Rotational levels of ¹²¹Sb¹⁹F up to J = 80

For the ³Σ⁻ state of ¹²¹Sb¹⁹F, with electron spin ignored, let ρ = r/(1.937 Å) > 0 be the scaled bond length and z = 1 − 1/ρ. At rotational quantum number J, in cm⁻¹,

H_J = 0.2737(−d²/dρ² + J(J + 1)/ρ²) + V, V = 324300z² − 421000z³ − 139000z⁴ − 665000z⁵ + 12000000z⁶.

The constant B = 0.2737 belongs to the reduced mass 16.418 u. V was fitted to B3LYP/def2-TZVPP energies from 1.73 to 2.27 Å (rms error 2 cm⁻¹ about its unrounded minimum) and made to keep a single well outside that range; the rounded numbers define H_J.

Bound the lowest eigenvalue E(J) for J ≤ 80, and the rotational constant B₀ = 0.2737⟨1/ρ²⟩ of the J = 0 state. All claims are about this model, not about experiment.

Bounds, including the coefficients of linear ones, the range of B₀'s percentage change and any figure marked "at least", are rounded outwards (lower ones down, upper ones up). Gaps and percentages come from the printed numbers.

By Sturm's theorem V ≥ 246200(z − 0.0003)² − 0.1 for all z < 1. The right side is Kratzer's potential, 246200/ρ² − 492252.3/ρ + 246052.2. Its 1/ρ² term joins the centrifugal one, leaving a Coulomb problem at any J. With g = 246200/0.2737 = 899525.027 and n = ½ + √(g + (J + ½)²),

E(J) ≥ 246200·0.9997²·(1 − g/n²) − 0.1.

At J = 0, n = 948.933064 and E ≥ 259.1; at J = 80, n = 952.343095 and E ≥ 2016.2. The curve 246000(z − 0.0004)² − 1, also under V and with its own g = 898794.300, gives a lower bound β on the next level when n is raised by 1.

Trial functions ρ^p exp(−bρ) have rational moments. For J = 0 take p = 1087 and b = 1085, so that (2174 − k)⟨zᵏ⁺¹⟩ = (4 − 2k)⟨zᵏ⟩ + k⟨zᵏ⁻¹⟩ and ⟨z⟩ = 0.00184, ⟨z²⟩ = 0.000461887, ⟨z³⟩ = 1.69×10⁻⁶, ⟨z⁴⟩ = 6.37×10⁻⁷, ⟨z⁵⟩ = 1.95×10⁻⁹ and ⟨z⁶⟩ = 1.46×10⁻⁹. The kinetic energy is 0.2737·1085²/2173 = 148.277 and ⟨V⟩ = 149.790 − 0.713 − 0.089 − 0.001 + 0.018. The sum ε, rounded up below, is an upper bound, and with the variance σ² Temple's lower bound is ε − σ²/(β − ε).

J | Kratzer's bound | p | b | ε | σ² | β | Temple's bound
0 | 259.1 | 1087 | 1085 | 297.29 | 105 | 775 | 297.06
20 | 373.8 | 1086.4 | 1084 | 411.83 | 106 | 889.3 | 411.60
40 | 706.2 | 1083.5 | 1080 | 744.11 | 107 | 1220.6 | 743.87
60 | 1254.7 | 1082.3 | 1077 | 1292.74 | 105 | 1767.2 | 1292.51
80 | 2016.2 | 1077.9 | 1070 | 2055.50 | 105 | 2526.2 | 2055.26

At J = 80 the gap between the bounds, relative to the rotational energy 1758, is 2.2% with Kratzer's curve (200 ms) and 0.014% with Temple's (70 ms, given β). Mixing in the powers ρ^(p−2) to ρ^(p+2) gives [2055.43105, 2055.43118], or 7.4×10⁻⁶% (4 ms, given β, p and b), and with ρ^(p−4) to ρ^(p+4) the gap is 1.1×10⁻⁷% (8 ms). Those nine functions give 297.222731 ≤ E(0) ≤ 297.222732, 411.770726 ≤ E(20) ≤ 411.770727, 744.042156 ≤ E(40) ≤ 744.042157, 1292.679744 ≤ E(60) ≤ 1292.679745 and 2055.431156 ≤ E(80) ≤ 2055.431158.

H_J is linear in λ = J(J + 1), so E is a minimum of linear functions and concave in λ. It lies above the chord from λ = 0 to 6480, and below the line given by the J = 0 trial function, whose ⟨1/ρ²⟩ is 2170²/(2174·2173). For all 81 values of J at once,

297.222 + 0.271328λ ≤ E(J) ≤ 297.29 + 0.27282λ.

At J = 40 (λ = 1640) this reads 742.19992 ≤ E ≤ 744.7148. The chord loses 1.8 there, against 38 for Kratzer's curve.

B₀ is the slope at λ = 0, so it lies between the slopes of the chords on either side. The operator is just as well defined for the unphysical λ = ±¼. Thirteen functions give E ≥ 297.154523885 at λ = −¼, E ≤ 297.222731530 at 0 and E ≥ 297.290939143 at ¼, so 0.27283045 ≤ B₀ ≤ 0.27283058. Zero-point motion thus changes the rotational constant of ¹²¹Sb¹⁹F by −0.3178% to −0.3176%. Dunham's first-order estimate, with ω = 2√(0.2737·324300) and a₁ = −421000/324300 − 2, is B + 3B²(1 + a₁)/ω = 0.27283321, too high by at least 2.6×10⁻⁶.

Concavity also makes the rigid rotor E(0) + B₀λ an upper bound. Its certified excess, beside the usual centrifugal estimate (0.2737²/324300)λ², is:

J | excess | estimate
20 | [0.040793, 0.040850] | 0.0407475
40 | [0.62251, 0.62273] | 0.62128
60 | [3.10243, 3.10292] | 3.09432
80 | [9.73288, 9.73374] | 9.6996

At J = 80 the estimate is too low by at least 0.033.

Gaps and ratios use the printed bounds unless stated. Intermediate decimals and uncertified values are each rounded from full precision.